Bounds on the magnetization curve of the spin-1/2 Heisenberg antiferromagnet on the diamond-decorated simple cubic lattice, J = (1/8, 1)

Spins 1/2 sit on the infinite simple cubic lattice with every bond replaced by a bonded pair of sites, each joined to both its ends. Its 3D cell has seven sites (A, B1 to B6), and B1(0,1,0) is B1 shifted by (0,1,0) cells. Each cell's 15 bonds form two symmetry classes:
class 1, J₁ = 1/8: A–B1, A–B1(0,1,0), A–B2, A–B2(0,1,0), A–B3, A–B3(−1,0,0), A–B4, A–B4(−1,0,0), A–B5, A–B5(0,0,1), A–B6, A–B6(0,0,1) (making a connected net)
class 2, J₂ = 1: B1–B2, B3–B4, B5–B6 (making dimers)
H = Σ J Sᵢ·Sⱼ − h Σ Sᶻᵢ counts each bond once, with ħ = 1. Bound the ground-state energy per site e at every h ≥ 0, and the field h* at which all spins become polarized.

Decimal bounds are rounded outwards (lower ones down, upper ones up), the cone's coefficient of sin²θ up and its highest h down. Nonzero gaps and the trial energy's size come from the rounded bounds.

Let c₁, c₂ be the mean of ⟨S·S⟩ over each class, and m that of ⟨Sᶻ⟩, which by site letter is m = (1/7)m(A) + (6/7)m(B). Then e = (3/14)c₁ + (3/7)c₂ − hm. A piece with total spin T has Tᶻ ≤ T, so any rising line under its levels, plotted against T, is an operator inequality in Tᶻ. Averaged over the piece's symmetry copies, it holds for these means in any state. S₁, S₂, … are a piece's spins as listed, and a sum of spins shares its letter with its quantum number.

The bond A–B1 has levels −3/4, 1/4 at T = 0, 1, so c₁ ≥ max[−3/4, m(A) + m(B) − 3/4].
The bond B1–B2 likewise gives c₂ ≥ max[−3/4, 2m(B) − 3/4].
(a) On the triangle {A, B1, B2}, T = S₁+S₂+S₃ gives S₁·S₂ + S₁·S₃ + S₂·S₃ = (1/2)T(T+1) − 9/8. Its lowest level for each T is −3/4, 3/4 at T = 1/2, 3/2, and Tᶻ averages to m(A) + 2m(B). So
  2c₁ + c₂ ≥ max[−3/4, (3/2)m(A) + 3m(B) − 3/2].

Minimizing e under these, with c₁ ≤ 1/4, c₂ ≤ 1/4, |m(A)| ≤ 1/2 and |m(B)| ≤ 1/2, gives a broken line:
h | optimal c₁, c₂ | optimal m(A), m(B) | e ≥
0 to 9/8 | 0, −3/4 | 1/2, 0 | −9/28 − (1/14)h
above 9/8 | 1/4, 1/4 | 1/2, 1/2 | 9/56 − (1/2)h
As e is concave in h, and its slope is at least −1/2, only the corners need proof, each by a positive combination of the inequalities:
  h = 0: e = (9/28)c₂ + (3/28)(2c₁ + c₂) ≥ −27/112 − 9/112 = −9/28
  h = 9/8: e = (9/28)(c₂ − 2m(B)) + (3/56)(4c₁ + 2c₂ − 3m(A) − 6m(B)) ≥ −27/112 − 9/56 = −45/112

Trial states give upper bounds. In the cone state the spins have azimuth 0° at A, 90° at B1, 255° at B2, 105° at B3, 270° at B4, 90° at B5, 255° at B6, advancing by 0°, 15° and 15° per cell along the axes, and one polar angle θ. So e ≤ −0.1104 sin²θ + (9/56) cos²θ − (1/2)h cos θ, which is least at cos θ ≈ 0.9221 h, up to 1.
State 1 has each class-2 bond at its lowest level with T = Tᶻ = 0, and the other spins up: c₁ = 0, c₂ = −3/4 and m = 1/14, so e ≤ −9/28 − (1/14)h.
State 2 has all spins up: c₁ = 1/4, c₂ = 1/4 and m = 1/2, so e ≤ 9/56 − (1/2)h.

The pieces are added one at a time below. Gaps are relative to 0.321, the size of the trial energy at h = 0. The last column is what the inequalities allow once e is at most the trial energy, before that is rounded.
h | e ≥ from bonds | with (a) | e ≤ | gap | m over its saturated value
0 | −0.483 | −0.322 | −0.321 (state 1) | 0% (both are −9/28) | ≤ 0.15
0.2 | −0.483 | −0.336 | −0.335 (state 1) | 0% (both are −47/140) | 1/7
0.4 | −0.483 | −0.350 | −0.350 (state 1) | 0% | 1/7
0.6 | −0.483 | −0.365 | −0.364 (state 1) | 0% (both are −51/140) | 1/7
0.8 | −0.483 | −0.379 | −0.378 (state 1) | 0% (both are −53/140) | 1/7
1 | −0.483 | −0.393 | −0.392 (state 1) | 0% (both are −11/28) | 1/7

For 0 < h < 9/8 the lower bound meets state 1, which proves a magnetization plateau at m = 1/14, or 1/7 of saturation. Above h = 9/8 the lower bound equals the polarized state's energy, so h* ≤ 9/8 = 1.125. The cone is lower than that state up to h = 1.084. Small tilts εu, with u = 0, 1, −1, 0, 0, 0, 0 on A, B1, B2, B3, B4, B5, B6, do better. As Σ(uᵢ − uⱼ)² is 4 and 4 by class, they change a cell's energy by ε²/2 times hΣSᵢuᵢ² − ΣJSᵢSⱼ(uᵢ − uⱼ)² = h − 9/8, which is negative for h < 9/8. So h* = 9/8 exactly.